A sum of squares for three coupled anharmonic coordinates

(a) A particle in three dimensions has H = −∇² + V with V = x⁴ − x²y²/2 + 9y⁴ − yz/4 + z²/4 (ħ²/2m = 1). E₀ is its lowest energy. Enclose E₀ between a sum of squares and a Gaussian.
(b) As in (a), with V = x⁴ − x²y²/2 + 9y⁴ − yz/4 + z²/2.
(c) As in (a), with V = x⁴ − x²y²/2 + 9y⁴ − yz/4 + 4z².

Bounds are rounded outwards (lower ones down, upper ones up). Gaps and percentages come from the rounded numbers as printed.

(a) For any real vector field W, H = ΣAᵢ†Aᵢ + U with Aᵢ = ∂ᵢ + Wᵢ and U = V + div W − |W|². So E₀ ≥ min U.

W = (2x/5, 2y/5, 2z/5) has div W = 6/5 and |W|² = 4x²/25 + 4y²/25 + 4z²/25, so
  U = x⁴ − x²y²/2 + 9y⁴ − 4x²/25 − 4y²/25 − yz/4 + 9z²/100 + 6/5
    = (x² − 5y²/4 − 2/25)² + (119/16)(y² − 16/175)² + 2x²y² + (y − z/8)² + 119z²/1600 + 198/175
and E₀ ≥ 198/175 > 1.13.

W = (x, 2y, z/3) has div W = 10/3 and |W|² = x² + 4y² + z²/9, so
  U = x⁴ − x²y²/2 + 9y⁴ − x² − 4y² − yz/4 + 5z²/36 + 10/3
    = (x² − y²/4 − 1/2)² + (143/16)(y² − 38/143)² + (1/2)(y − z/4)² + 31z²/288 + 1052/429
and E₀ ≥ 1052/429 > 2.45.

W = (9x/10, 19y/10 − z/20, 9z/20 − y/20) has div W = 13/4 and |W|² = 81x²/100 + 289y²/80 − 47yz/200 + 41z²/200, so
  U = x⁴ − x²y²/2 + 9y⁴ − 81x²/100 − 289y²/80 − 3yz/200 + 9z²/200 + 13/4
    = (x² − 3y²/10 − 81/200)² + (891/100)(y² − 293/1320)² + x²y²/10 + (1/10)(y − 3z/40)² + 711z²/16000 + 186347/70400
and E₀ ≥ 186347/70400 > 2.64.

Upper bound. Let ψ² be Gaussian with covariance C = [[α, 0, 0], [0, β, κ], [0, κ, δ]] and mean 0, so that its kinetic energy is tr C⁻¹/4. Here ⟨V⟩ = 3α² − αβ/2 + 27β² − κ/4 + δ/4. With α = 1/3, β = 1/6, δ = 1 and κ = 0, E₀ ≤ (3/4 + 3/2 + 1/4) + (1/3 − 1/36 + 3/4 + 1/4) = 137/36 < 3.81.

So 2.64 ≤ E₀ ≤ 3.81, a gap of 31% of the zero-point energy (3.73). Numerically (uncertified) E₀ ≈ 3.732. On the same scale the lower bounds 1.13, 2.45 and 2.64 miss it by 70%, 34% and 29%, and the upper by 2.1%.

(b) W = (2x/3, 2y/3, 2z/3) has div W = 2 and |W|² = 4x²/9 + 4y²/9 + 4z²/9, so
  U = x⁴ − x²y²/2 + 9y⁴ − 4x²/9 − 4y²/9 − yz/4 + z²/18 + 2
    = (x² − y²/4 − 2/9)² + (143/16)(y² − 112/1287)² + (y − z/8)² + 23z²/576 + 7270/3861
and E₀ ≥ 7270/3861 > 1.88.

W = (x, 2y, 2z/3) has div W = 11/3 and |W|² = x² + 4y² + 4z²/9, so
  U = x⁴ − x²y²/2 + 9y⁴ − x² − 4y² − yz/4 + z²/18 + 11/3
    = (x² − y²/4 − 1/2)² + (143/16)(y² − 38/143)² + (1/2)(y − z/4)² + 7z²/288 + 1195/429
and E₀ ≥ 1195/429 > 2.78.

W = (9x/10, 19y/10 − z/20, 7z/10 − y/20) has div W = 7/2 and |W|² = 81x²/100 + 289y²/80 − 13yz/50 + 197z²/400, so
  U = x⁴ − x²y²/2 + 9y⁴ − 81x²/100 − 289y²/80 + yz/100 + 3z²/400 + 7/2
    = (x² − y²/4 − 81/200)² + (143/16)(y² − 139/650)² + (3/400)(y + 2z/3)² + z²/240 + 23784/8125
and E₀ ≥ 23784/8125 > 2.92.

Upper bound. Here ⟨V⟩ = 3α² − αβ/2 + 27β² − κ/4 + δ/2. With α = 1/3, β = 1/6, δ = 2/3 and κ = 0, E₀ ≤ (3/4 + 3/2 + 3/8) + (1/3 − 1/36 + 3/4 + 1/3) = 289/72 < 4.02.

So 2.92 ≤ E₀ ≤ 4.02, a gap of 28% of the zero-point energy (3.94). Numerically (uncertified) E₀ ≈ 3.940. On the same scale the lower bounds 1.88, 2.78 and 2.92 miss it by 52%, 29% and 26%, and the upper by 2.0%.

(c) W = (3x/2, 3y/2, 3z/2) has div W = 9/2 and |W|² = 9x²/4 + 9y²/4 + 9z²/4, so
  U = x⁴ − x²y²/2 + 9y⁴ − 9x²/4 − 9y²/4 − yz/4 + 7z²/4 + 9/2
    = (x² − y²/4 − 9/8)² + (143/16)(y² − 61/286)² + (y − z/8)² + 111z²/64 + 3235/1144
and E₀ ≥ 3235/1144 > 2.82.

W = (x, 15y/8, 15z/8) has div W = 19/4 and |W|² = x² + 225y²/64 + 225z²/64, so
  U = x⁴ − x²y²/2 + 9y⁴ − x² − 225y²/64 − yz/4 + 31z²/64 + 19/4
    = (x² − 3y²/8 − 1/2)² + (567/64)(y² − 47/210)² + x²y²/4 + (3/40)(y − 5z/3)² + 53z²/192 + 181719/44800
and E₀ ≥ 181719/44800 > 4.05.

Upper bound. Here ⟨V⟩ = 3α² − αβ/2 + 27β² − κ/4 + 4δ. With α = 1/3, β = 1/6, δ = 1/4 and κ = 0, E₀ ≤ (3/4 + 3/2 + 1) + (1/3 − 1/36 + 3/4 + 1) = 191/36 < 5.31.

So 4.05 ≤ E₀ ≤ 5.31, a gap of 24% of the zero-point energy. Numerically (uncertified) E₀ ≈ 5.234. On the same scale the lower bounds 2.82 and 4.05 miss it by 46% and 23%, and the upper by 1.5%.